Magnetization steps of spins 1/2 and 1 on an elongated triangular bipyramid

Sites 1…6 have spin s = 1; sites 7, 8 have spin s = 1/2. H = Σ J Sᵢ·Sⱼ over 15 bonds:
J = 2 on 1–7, 2–7, 3–7, 4–8, 5–8, 6–8
J = 1 on 1–2, 1–3, 1–4, 2–3, 2–5, 3–6, 4–5, 4–6, 5–6
Bound the lowest energy E(S) of each total spin. With M the total Sᶻ, which M are provably the ground state's in H − hM?

Bounds on E(S) are rounded outwards (lower ones down, upper ones up), and the largest ε is rounded up. Gaps, steps and percentages come from the printed numbers.

The polarized state has E(7) = 15×1 = 15. A magnon Σ uᵢS⁻ᵢ lowers this by ε if εuᵢ = Σⱼ J sⱼ(uᵢ − uⱼ). Here Σⱼ J sⱼ is 4 on {1…6} and 6 on {7,8}, which leads to ε(ε − 4)²(ε − 6)²(ε − 7)(ε² − 9ε + 12) = 0. The largest ε is the top root of ε² − 9ε + 12, just under 7.3723. With each spin split into 2s spins 1/2, magnons are bosons whose hard cores and SᶻSᶻ repulsion (J > 0) only raise the energy, so E(7 − k) ≥ 15 − 7.3723k, and ε is the saturation field.

For S = 5, split H − 6.5M into solvable pieces, whose minima add up to a lower bound. S(A) sums the spins on the sites A, and a ⊗ b → c gives the sizes of two spins and of their sum. M′ is a piece's own M:
  S₁·S₄ − 2M′ is least at 1 ⊗ 1 → 1: −1 − 2×1 = −3; likewise S₂·S₅ and S₃·S₆
  0.2 S₇·S(1,2,3) is least at 1/2 ⊗ 3 → 5/2: 0.2×(−2) = −0.4; likewise S₈·S(4,5,6)
  0.4 S(1,2,7)² − 2M′ is least at spin 3/2: 0.4×3.75 − 2×(3/2) = −1.5; likewise S(1,3,7)², S(2,3,7)², S(4,5,8)², S(4,6,8)² and S(5,6,8)²
  0.1 S(1,2,3,7)² − 0.5M′ is least at spin 3/2: 0.1×3.75 − 0.5×(3/2) = −0.375; likewise S(4,5,6,8)²
Bonds in several pieces get their full J: 0.8 + 0.2 = 1 on 1–2; 2×0.8 + 2×0.2 = 2 on 1–7 (and bonds equivalent by symmetry). The pieces' fields total 3×2 + 0.5 = 6.5 on every site. Subtract the squares' s(s+1) terms, 12.75. The sum is −3×3 − 2×0.4 − 6×1.5 − 2×0.375 − 12.75 = −32.3, so at M = S, E(S) ≥ −32.3 + 6.5S.

A moment bound minimizes ⟨H⟩ requiring only ⟨O†O⟩ ≥ 0 for spin polynomials O of a given degree (at degree 3, scalars and vectors on connected sites), and that S² acts as S(S+1) in the moments used. From degree 2 it also uses two facts about a sector's lowest state: ⟨[H, Sᵢ·Sⱼ×Sₖ]⟩ = 0, and ⟨[O, [H, O]]⟩ ≥ 0 for O = Σ c Sᵢ·Sⱼ. At S = 5 the sizes are 6 (<0.1 s), 50 (<0.1 s) and 224 (0.2 s) moments. Certified bounds on E(S), with the pieces retuned for each S:
S | multiplets | magnons ≥ | pieces ≥ | degree 1 ≥ | degree 2 ≥ | degree 3 ≥ | trial ≤
6 | 7 | 7.627 | 7.600 | 1.799 | 7.349 | 7.627 | 7.628
5 | 26 | 0.255 | 0.200 | −3.001 | 0.561 | 0.614 | 0.615
4 | 64 | −7.117 | −5.667 | −7.001 | −3.733 | −3.409 | −3.331
3 | 113 | −14.490 | −10.143 | −10.201 | −7.098 | −6.741 | −6.490
2 | 145 | −21.862 | −12.929 | −12.601 | −9.591 | −9.309 | −9.096
1 | 127 | −29.234 | −15.500 | −14.201 | −11.231 | −11.000 | −10.787
0 | 51 | −36.607 | −15.500 | −15.001 | −12.017 | −11.829 | −11.819

Relative to the spectrum's width, about 15 + 11.819 = 26.819, the worst gaps to the trial energies are 92% for magnons (at S = 0), 18% for pieces (at S = 1), 22% for degree 1 (at S = 6), 2.3% for degree 2 (at S = 3) and 0.94% for degree 3 (at S = 3).

M = S is lowest wherever its trial energy − hS is below the lower bound − hS′ of every other spin S′. That proves these steps below saturation:
  M = 0 between h = 0 and −11 + 11.819 = 0.819
  M = 1 between h = −10.787 + 11.829 = 1.042 and −9.309 + 10.787 = 1.478
  M = 2 between h = −9.096 + 11 = 1.904 and −6.741 + 9.096 = 2.355
  M = 3 between h = −6.49 + 9.309 = 2.819 and −3.409 + 6.49 = 3.081
  M = 4 between h = −3.331 + 6.741 = 3.41 and 0.614 + 3.331 = 3.945
  M = 5 between h = 0.615 + 3.409 = 4.024 and 7.627 − 0.615 = 7.012
  M = 6 between h = 7.628 − 0.614 = 7.014 and 15 − 7.628 = 7.372
The widest of these, at 5/7 of the full M, spans 41% of the saturation field.